One electron on the bare nuclei of C₂H₆SSi (SMILES [SiH3]/C=C\S)

The 10 nuclei of C₂H₆SSi are fixed by this idealized Z-matrix, in bohr and degrees:
Si1
C2 Si1 3.45
C3 C2 2.55 Si1 131
S4 C3 3.25 C2 125 Si1 0
H5 Si1 2.8 C2 111 C3 −60
H6 Si1 2.8 C2 109 C3 180
H7 Si1 2.8 C2 111 C3 60
H8 C2 2.05 Si1 111 H5 120
H9 C3 2.05 C2 118 Si1 180
H10 S4 2.55 C3 99 C2 180
One nonrelativistic electron in ℝ³ has H = −½Δ − Σ Zᵢ/rᵢ in atomic units. We enclose the deepest levels of this ion, C₂H₆SSi⁴⁷⁺.

Bounds are rounded outwards (lower ones down, upper ones up). Percentages come from the printed numbers.

Near a nucleus Z, the other 9 attract by Φ + U₁ + U₂ + …, where the multipole Uₗ has the angular mean square (Mₗrˡ)²/(2l+1), so M₁ is the field. Its 1s level should be near e = −Z²/2 − Φ. Distances are shown rounded, but all sums use them unrounded.
Si1: Φ = 6/3.45 + 6/5.47 + 16/6.68 + 3×1/2.8 + 1/4.60 + 1/7.27 + 1/9.03 ≈ 6.769, so e ≈ −104.769. The fields, 0.50 from C2, 0.36 from S4, 0.20 from C3, 0.13 from H5 and 5 more, combine to M₁ = 0.925; M₂ = 0.165 and M₃ = 0.073.
S4: Φ = 14/6.68 + 6/5.15 + 6/3.25 + 2×1/6.92 + 1/9.34 + 1/6.99 + 1/4.56 + 1/2.55 ≈ 6.257, so e ≈ −134.257. The fields, 0.57 from C3, 0.31 from Si1, 0.23 from C2, 0.15 from H10 and 5 more, combine to M₁ = 1.04; M₂ = 0.225 and M₃ = 0.067.

Cutting space into disjoint balls and their exterior, with Neumann conditions, lowers every level. For a nucleus alone in a ball of radius d, the slopes of hydrogen's regular s and p solutions at Zd give floors, in units of Z²: S (d = 1) has its first two levels above −0.501×256 and −0.126×256; Si (d = 1) has its first two levels above −0.501×196 and −0.127×196; C (d = 0.7) has no level under −0.522×36; H (d = 0.6) has no level under −2.557. In S4's ball the others attract by at most Σ Z/(distance − 1) ≈ 14/5.68 + 6/4.15 + 6/2.25 + 2×1/5.92 + 1/8.34 + 1/5.99 + 1/3.56 + 1/1.55, which rounds up to 8.2. The exterior's potential is harmonic, so it is lowest on some ball's surface. For each ball, here are that attraction, the floors under its first two levels, and the floor under the potential on its surface.
ball | others | first | second | surface
Si1 | 8.9 | −107.1 | −33.8 | −22.9
C2 | 13.9 | −32.7 | – | −22.5
C3 | 14.3 | −33.1 | – | −22.9
S4 | 8.2 | −136.5 | −40.5 | −24.2
H10 (the worst H) | 13.1 | −15.7 | – | −14.8
So at most 2 levels lie under ρ = −40.5, set by S4's second level, and the ground energy is at least −136.5, against −1152 for the united atom. The balls tried give no ρ a full hartree above the 1s levels of C, so those aren't enclosed.

With that count, Temple's lower bound lies about σ²/(−40.5 − e) under the energy of a trial function with variance σ². A plain 1s has σ² ≈ M₁²/Z² + 9M₂²/2Z⁴ + 45M₃²/Z⁶. The factor 1 + Σ Uₗ(1/(lZ²) + r/((l+1)Z)), over l ≤ L, cancels those multipoles and gains about 9M₁²/4Z⁴ + 15M₂²/2Z⁶ + 525M₃²/8Z⁸.
Si1: σ² ≈ 0.925²/196 + 0.165²/8537 + 0.073²/167323 ≈ 0.0044, and with every remainder bounded it is at most 0.0044, costing 0.0044/64.3 = 6.8×10⁻⁵. Polarizing gains 5.0×10⁻⁵ + 2.7×10⁻⁸ + 2.4×10⁻¹⁰, and leaves σ² ≤ 3.6×10⁻⁶, 5.2×10⁻⁸, 1.9×10⁻⁸ for L = 1, 2, 3.
S4: σ² ≈ 1.04²/256 + 0.225²/14564 + 0.067²/372827 ≈ 0.0042, and with every remainder bounded it is at most 0.0043, costing 0.0043/93.8 = 4.6×10⁻⁵. Polarizing gains 3.7×10⁻⁵ + 2.3×10⁻⁸ + 6.9×10⁻¹¹, and leaves σ² ≤ 3.8×10⁻⁶, 2.4×10⁻⁸, 1.1×10⁻⁸ for L = 1, 2, 3.

Lehmann's method treats the 2 functions together: if (H−λ)(H−ρ) is negative on the span of m of them, m levels lie between λ and ρ. Terms between sites are bounded by Cauchy–Schwarz. This and Ritz's upper bounds take 0.2 s of interval arithmetic. The table has each level's enclosure without polarization, its widths before rounding as L grows, and the best enclosure.
level | near | L=0 | widths at L=1, 2, 3 | best | width/Φ
1 | S4 | [−134.257165, −134.257119] | 4×10⁻⁸, 2×10⁻¹⁰, 1×10⁻¹⁰ | [−134.257156410, −134.257156409] | 2×10⁻⁸%
2 | Si1 | [−104.768627, −104.768557] | 6×10⁻⁸, 8×10⁻¹⁰, 3×10⁻¹⁰ | [−104.768608025, −104.768608024] | 1×10⁻⁸%

To more digits Si1's e is in [−104.7685580, −104.7685579], so level 2 lies between 5.00×10⁻⁵ and 5.02×10⁻⁵ below it. The balls' −136.5 was 1.7% too low.